Bottom of the lowest band, from local energies, in a centred rectangular lattice with plane group cm

A particle in the infinite continuum has H = −∇² + V, where

V = −10 C₁ + 4 C₂
C₁ = cos x cos y
C₂ = cos 3x sin y

The coordinates are the phases bᵢ·r of the conventional cell's reciprocal basis, so ∇² = ∂x² + 2∂y², with energies in units of ħ²b₁²/2m. Reciprocal vectors G = (h, j) have integer entries with h + j even, and |G|² = h² + 2j². Bound the least energy E₀, which is measured from V's mean.

Bounds are rounded outwards (lower ones down, upper ones up). Percentages come from the printed numbers.

Term by term V ≥ −(10×1 + 4×1) = −14, and subdividing the cell proves V ≥ v = −10.8. To improve on E₀ ≥ −10.8, write H = (∇ + ∇S)†·(∇ + ∇S) + ε, with S real and periodic. Here ε = V + ∇²S − |∇S|² is the local energy of exp(−S). The first term is nonnegative and annihilates exp(−S), so min ε ≤ E₀ ≤ max ε (Barta).

Build S from C₁ and C₂. Each symmetrized wave C below has −∇²C = tC, so its coefficient in ∇Cᵢ·∇Cⱼ is that in CᵢCⱼ times (tᵢ + tⱼ − t)/2.

wave | t | size at most
C₁ | 3 | 1
C₂ | 11 | 1
C₃ = cos 2x | 4 | 1
C₄ = cos 2y | 8 | 1
C₅ = cos 2x cos 2y | 12 | 1
C₆ = cos 2x sin 2y | 12 | 1
C₇ = cos 4x sin 2y | 24 | 1
C₈ = cos 6x | 36 | 1
C₉ = cos 6x cos 2y | 44 | 1

C₁² = 1/4 + (1/4) C₃ + (1/4) C₄ + (1/4) C₅, so |∇C₁|² = 3/4 + (1/4) C₃ − (1/4) C₄ − (3/4) C₅
C₁C₂ = (1/4) C₆ + (1/4) C₇, so ∇C₁·∇C₂ = (1/4) C₆ − (5/4) C₇
C₂² = 1/4 − (1/4) C₄ + (1/4) C₈ − (1/4) C₉, so |∇C₂|² = 11/4 − (7/4) C₄ − (7/4) C₈ + (11/4) C₉

For S = s₁C₁ + s₂C₂, ε has mean −0.75 s₁² − 2.75 s₂², and its terms include C₁ times −10 − 3 s₁ and C₂ times 4 − 11 s₂.

The coefficients −10/3 and 4/11 would make ∇²S cancel V. Tuned for a term-by-term estimate, S = −0.48 C₁ + 0.36 C₂ gives
ε = −0.5292 − 8.56 C₁ + 0.04 C₂ − 0.0576 C₃ + 0.2844 C₄ + 0.1728 C₅ + 0.0864 C₆ − 0.432 C₇ + 0.2268 C₈ − 0.3564 C₉.
The waves add up to at most 10.217 in size, so E₀ ≥ −10.75.

Tuned for the true minimum, S = −1.3 C₁ + 0.26 C₂ gives
ε = −1.4534 − 6.1 C₁ + 1.14 C₂ − 0.4225 C₃ + 0.5408 C₄ + 1.2675 C₅ + 0.169 C₆ − 0.845 C₇ + 0.1183 C₈ − 0.1859 C₉.
At (0, 0), ε ≈ −6.24, and subdivision proves −6.31 ≤ ε ≤ 6.3 everywhere.

Since min ε is concave in S, it can be maximized numerically, and then proved by subdivision. The listed waves join S in order of their terms' sizes in the last ε above. The shortfall is measured from the upper end of −5.197 ≤ E₀ ≤ −5.196, which Ritz's method and a Schur complement give in 440 fully symmetric functions (the ground state is positive, so it has that symmetry).

waves in S | rounded coefficients of C₁, C₂ | E₀ ≥ | relative shortfall | time
C₁ and C₂ | −1.3, 0.27 | −6.29 | 21% | 25 ms
+ C₅, C₇ | −1.6, 0.34 | −6.04 | 16% | 36 ms
+ C₃, C₄, C₉ | −1.8, 0.34 | −5.70 | 9.7% | 75 ms
+ C₆, C₈ | −1.7, 0.31 | −5.58 | 7.4% | 43 ms
+ 9 more from the previous row's ε | −1.8, 0.22 | −5.42 | 4.3% | 0.1 s
+ 18 more from the previous row's ε | −1.9, 0.33 | −5.32 | 2.4% | 0.8 s

Add one wave to C₁ and C₂ and optimize again, for six of the seven others. C₃ with a rounded coefficient of −0.19 gives E₀ ≥ −6.26 (removing 2.7% of the shortfall), C₄ with 0.086 gives −6.02 (25%), C₅ with 0.083 gives −6.15 (13%) and C₇ with −0.023 gives −6.18 (10%). C₆ and C₉ each remove little or nothing.

Second-order perturbation theory gives −10²×(1/4)/3 − 4²×(1/4)/11 ≈ −8.697, which is provably too low, by about 67% of |E₀|.